Contact forces on a line: energy bounds for AAB, ABB and AABB with masses 1 : 1

Particles on a continuous line, at zero total momentum, have H = Σpᵢ²/2mᵢ − Σgᵢⱼ δ(xᵢ − xⱼ), with ħ = 1, masses m_A = 1 and m_B = 1, and couplings g_AA = 0, g_AB = 1 and g_BB = 0. Like particles are bosons. Bound the bottom E of the spectrum of AAB, ABB and AABB, and test its stability.

Bounds given as decimals are rounded outwards (lower ones down, upper ones up), and decimal values of ε down. Percentages come from the printed numbers.

Pairs. If the kinetic energy is shared out as Σaᵢⱼpᵢⱼ², with pᵢⱼ conjugate to xᵢ − xⱼ, each attractive pair contributes at least −g²/4a. With μ the reduced mass, the naive a = 1/[2μ(N − 1)], for N particles, drops the pairs' overall motion, and Hall and Post's a = (mᵢ + mⱼ)/(2μΣm) does not. Their optimized version also mixes spectators' momenta into each pᵢⱼ (particles are numbered alphabetically). Percentages are gaps to the best upper bound, relative to its size.
For AAB, the attractive pairs AB get a = 1/2 and E ≥ 2 × (−1/2) = −1 (93%), or a = 2/3 and E ≥ 2 × (−3/8) = −3/4 (44%). With p₁₃ = (p₁ − p₃)/2 − (19/82)p₂, the shares can be a = 0.9325, rounded down, and E ≥ −0.5362 (3.3%).
For ABB, the attractive pairs AB get a = 1/2 and E ≥ 2 × (−1/2) = −1 (93%), or a = 2/3 and E ≥ 2 × (−3/8) = −3/4 (44%). With p₁₂ = (p₁ − p₂)/2 + (19/82)p₃, the shares can be a = 0.9325, rounded down, and E ≥ −0.5362 (3.3%).
For AABB, the attractive pairs AB get a = 1/3 and E ≥ 4 × (−3/4) = −3 (145%), or a = 1/2 and E ≥ 4 × (−1/2) = −2 (63%). With p₁₃ = (p₁ − p₃)/2 − (3/35)p₂ + (3/35)p₄, the shares can be a = 0.7282, rounded down, and E ≥ −1.374 (12%).

Orderings. Cut space into the orderings of the particles, and split each contact's g into shares y and y′ for the two orderings that meet there. In one ordering, give the particles numbers u that step up by y from left to right. Completing the squares |∂ᵢΨ + 2mᵢuᵢΨ|², with Σmu shifted to 0, absorbs those shares and leaves the energy ε = −2[Σmu² − (Σmu)²/Σm], so E ≥ min ε. One choice is y = g/2. Another is Barta's, 2mᵢuᵢ = −∂ᵢ ln ψ for ψ = exp(−Σκᵢⱼ|xᵢ − xⱼ|) with κ = μg, and then ε is ψ's local energy. Mirror images are counted together.
For AAB, κ = 0 (AA) and 1/2 (AB).
ordering | ε for y = g/2 | 2mu from ψ | its ε
AAB | −1/3 | −1/2, −1/2, 1 | −3/4
ABA | −1 | −1/2, 0, 1/2 | −1/4
Halving is limited by ABA, where u = (0, 1/2, 1) and E ≥ −2[5/4 − (3/2)²/3] = −1 (93%). Barta's choice is limited by AAB, and gives E ≥ −3/4 (44%).
For ABB, κ = 1/2 (AB) and 0 (BB).
ordering | ε for y = g/2 | 2mu from ψ | its ε
ABB | −1/3 | −1, 1/2, 1/2 | −3/4
BAB | −1 | −1/2, 0, 1/2 | −1/4
Halving is limited by BAB, where u = (0, 1/2, 1) and E ≥ −2[5/4 − (3/2)²/3] = −1 (93%). Barta's choice is limited by ABB, and gives E ≥ −3/4 (44%).
For AABB, κ = 0 (AA), 1/2 (AB) and 0 (BB).
ordering | ε for y = g/2 | 2mu from ψ | its ε
AABB | −1/2 | −1, −1, 1, 1 | −2
ABAB | −5/2 | −1, 0, 0, 1 | −1
ABBA | −1 | −1, 0, 0, 1 | −1
BAAB | −1 | −1, 0, 0, 1 | −1
Halving is limited by ABAB, where u = (0, 1/2, 1, 3/2) and E ≥ −2[7/2 − 3²/4] = −5/2 (104%). Barta's choice is limited by AABB, and gives E ≥ −2 (63%).

Best shares. Maximizing min ε, with y + y′ ≥ g at each contact, is a convex problem, whose solution is rounded here. The last column compares its multipliers with the orderings' probabilities in the best one-term trial state, each rounded so that they add up to 1. For AAB:
ordering | y | ε | probability
AAB | 0, 0.634 | −0.5360 | 0.634 / 0.558
ABA | 0.366, 0.366 | −0.5359 | 0.366 / 0.442
So E ≥ −0.5360, and with six decimals in y, E ≥ −0.5359 (3.2%, 0.05 s).
For ABB:
ordering | y | ε | probability
ABB | 0.634, 0 | −0.5360 | 0.634 / 0.558
BAB | 0.366, 0.366 | −0.5359 | 0.366 / 0.442
So E ≥ −0.5360, and with six decimals in y, E ≥ −0.5359 (3.2%, 0.01 s).
For AABB:
ordering | y | ε | probability
AABB | 0, 0.789, 0 | −1.246 | 0.294 / 0.234
ABAB | 0.442, 0.211, 0.442 | −1.244 | 0.356 / 0.383
ABBA | 0.558, 0, 0.558 | −1.246 | 0.175 / 0.192
BAAB | 0.558, 0, 0.558 | −1.246 | 0.175 / 0.191
So E ≥ −1.246, and with six decimals in y, E ≥ −1.245 (1.5%, 0.02 s).

Upper bounds. The state exp(−Σ c × gap between neighbours) is continuous if each rate c depends only on the two groups that the gap separates, and an ordering then has weight Π1/c, as does its mirror image.
For AAB, ψ has c = 1/2 (A|AB) and 1 (B|AA), and the weighted mean of its ε gives E ≤ −1/2. Rates (0.58, 0.92) give −0.5153, and a sum of six such terms gives −0.5193 (0.2 s).
For ABB, ψ has c = 1 (A|BB) and 1/2 (B|AB), and the weighted mean of its ε gives E ≤ −1/2. Rates (0.92, 0.58) give −0.5153, and a sum of six such terms gives −0.5193 (0.3 s).
For AABB, ψ has c = 1 (A|ABB), 1 (B|AAB), 2 (AA|BB) and 1 (AB|AB), and the weighted mean of its ε gives E ≤ −6/5. Rates (1, 1, 1.8, 1.1) give −1.217, and a sum of six such terms gives −1.226 (3.2 s).

Result. The same method bounds the fragments, whose energies are the break-up thresholds. For AAB, −0.5359 ≤ E ≤ −0.5193. The thresholds obey E(AB) ≥ −1/4 and E(AA) ≥ 0, so AAB is stable by at least 0.26. For ABB, −0.5359 ≤ E ≤ −0.5193. The thresholds obey E(AB) ≥ −1/4 and E(BB) ≥ 0, so ABB is stable by at least 0.26. For AABB, −1.245 ≤ E ≤ −1.226. The thresholds obey E(AAB) ≥ −0.536, E(ABB) ≥ −0.536, E(AB) + E(AB) ≥ −0.500 and E(BB) + E(AA) ≥ 0, so AABB is stable by at least 0.69.